Lowest level of a ridge on a quantum well with 250 meV barriers

In this cross-section the outer rectangles reach to infinity. The inner column is 6 nm wide, and the inner rows, from the top, 4 and 8 nm high.

  1    2    3
  4   [5]   6
 [7]  [8]  [9]
 10   11   12

Brackets mark the well material, with V = 0 and effective mass m = 0.067. Elsewhere V = 250 meV and m = 0.092. Bound the lowest level E of −∇·c∇ + V in the plane, where c = (38.1/m) meV·nm², and its binding energy below the continuum of the quantum wells. Then bound the probabilities of some well-occupied rectangles.

Bounds, including those on the binding energy and probabilities, are rounded outwards (lower ones down, upper ones up). Gaps, binding energies and the probabilities' ranges come from the printed bounds.

In meV and nm, c = 568.7 in the well and 414.1 outside. Motion along any one column or row costs at least that line's one-dimensional lowest level ε.

line | well widths | ε ≥
column 1, 4, 7, 10 | 8 nm | 41.9
column 2, 5, 8, 11 | 12 nm | 23.2
column 3, 6, 9, 12 | 8 nm | 41.9
row 1, 2, 3 | no well | 250
row 4, 5, 6 | 6 nm | 61
row 7, 8, 9 | unbounded | 0
row 10, 11, 12 | no well | 250

The outermost lines put the continuum's edge between 41.9496 and 41.9497. With ε as the potential along the other axis, and the smaller c throughout, the adiabatic bound is E ≥ 36.8 by columns and 28.3 by rows. Hard walls around an 8 nm strip give E ≤ 568.7×π²/64 ≤ 87.8, too high to show binding.

Hersch's method gives each shared border its own number p, and adds p∫ψ² over that border to the energy on one side and −p∫ψ² on the other, which changes nothing in total. Each rectangle then separates into intervals with these Robin coefficients at their ends (c∂ψ/∂n + pψ = 0), and E is at least the lowest rectangle's level. The table gives each interval's two coefficients and its ground state, with rounded constants and coordinates measured within the rectangle, and adds up the exact levels, each rounded down.

rectangle | x ends: ground state | y ends: ground state | level ≥
1 | (open, −225): exp(0.543x) | (−190, open): exp(−0.459y) | 250 − 122.3 − 87.2 = 40.5
2 | (225, 225): sin(0.338x + 0.56) | (−325, open): exp(−0.785y) | 250 + 47.3 − 255.1 = 42.2
3 | (−225, open): exp(−0.543x) | (−190, open): exp(−0.459y) | 250 − 122.3 − 87.2 = 40.5
4 | (open, −120): exp(0.290x) | (−265, 190): cosh(0.641(4−y) + 0.90) | 250 − 34.8 − 170.3 = 44.9
5 | (120, 120): cos(0.240x − 0.72) | (−85, 325): sin(0.113(4−y) + 0.20) | 32.8 + 7.2 = 40.0
6 | (−120, open): exp(−0.290x) | (−265, 190): cosh(0.641(4−y) + 0.90) | 250 − 34.8 − 170.3 = 44.9
7 | (open, −35): exp(0.0615x) | (295, 265): sin(0.268y + 0.48) | −2.2 + 40.8 = 38.6
8 | (35, 35): cos(0.139x − 0.42) | (300, 85): sin(0.221y + 0.40) | 10.9 + 27.7 = 38.6
9 | (−35, open): exp(−0.0615x) | (295, 265): sin(0.268y + 0.48) | −2.2 + 40.8 = 38.6
10 | (open, −20): exp(0.0483x) | (open, −295): exp(0.712y) | 250 − 1.0 − 210.2 = 38.8
11 | (20, 20): cos(0.124x − 0.37) | (open, −300): exp(0.724y) | 250 + 6.3 − 217.4 = 38.9
12 | (−20, open): exp(−0.0483x) | (open, −295): exp(0.712y) | 250 − 1.0 − 210.2 = 38.8

Hence E ≥ 38.6, set by rectangles 7, 8 and 9. Subdividing tightens this. Each row below uses the optimal p on its grid for the lower bound, and Rayleigh–Ritz with piecewise biquadratic functions for the upper one. Those end in exponential tails.

parts per inner side | per open side | numbers p | lower | upper | gap/binding | time
1 | 1 | 17 | 38.92 | 41.17 | 110% | 7 ms
2 | 2 | 82 | 39.68 | 40.05 | 18% | 10 ms
4 | 4 | 356 | 39.836 | 39.911 | 3.7% | 40 ms
8 | 8 | 1480 | 39.880 | 39.898 | 0.88% | 0.1 s
16 | 17 | 6484 | 39.8923 | 39.8968 | 0.22% | 0.9 s

It binds by 2.0528 to 2.0574 meV (the table divides by the first), where the adiabatic bound allows 5.2 and the certificate 3.4.

Add a potential ±v where the ground state has probability P. As a trial state it gives E(±v) ≤ E ± vP, so with E ≤ 39.8968, Hersch's lower bounds on E(+v) and E(−v) confine P.

place | v | E(+v) ≥ | E(−v) ≥ | proved range of P | best trial state
7 | 0.5 | 40.0365 | 39.7102 | 27.9% to 37.4% | 32.6%
8 | 1 | 40.1333 | 39.6141 | 23.6% to 28.3% | 25.9%
5 | 5 | 40.0746 | 39.6655 | 3.5% to 4.7% | 4.0%
the barrier | 5 | 40.1170 | 39.6379 | 4.4% to 5.2% | 4.8%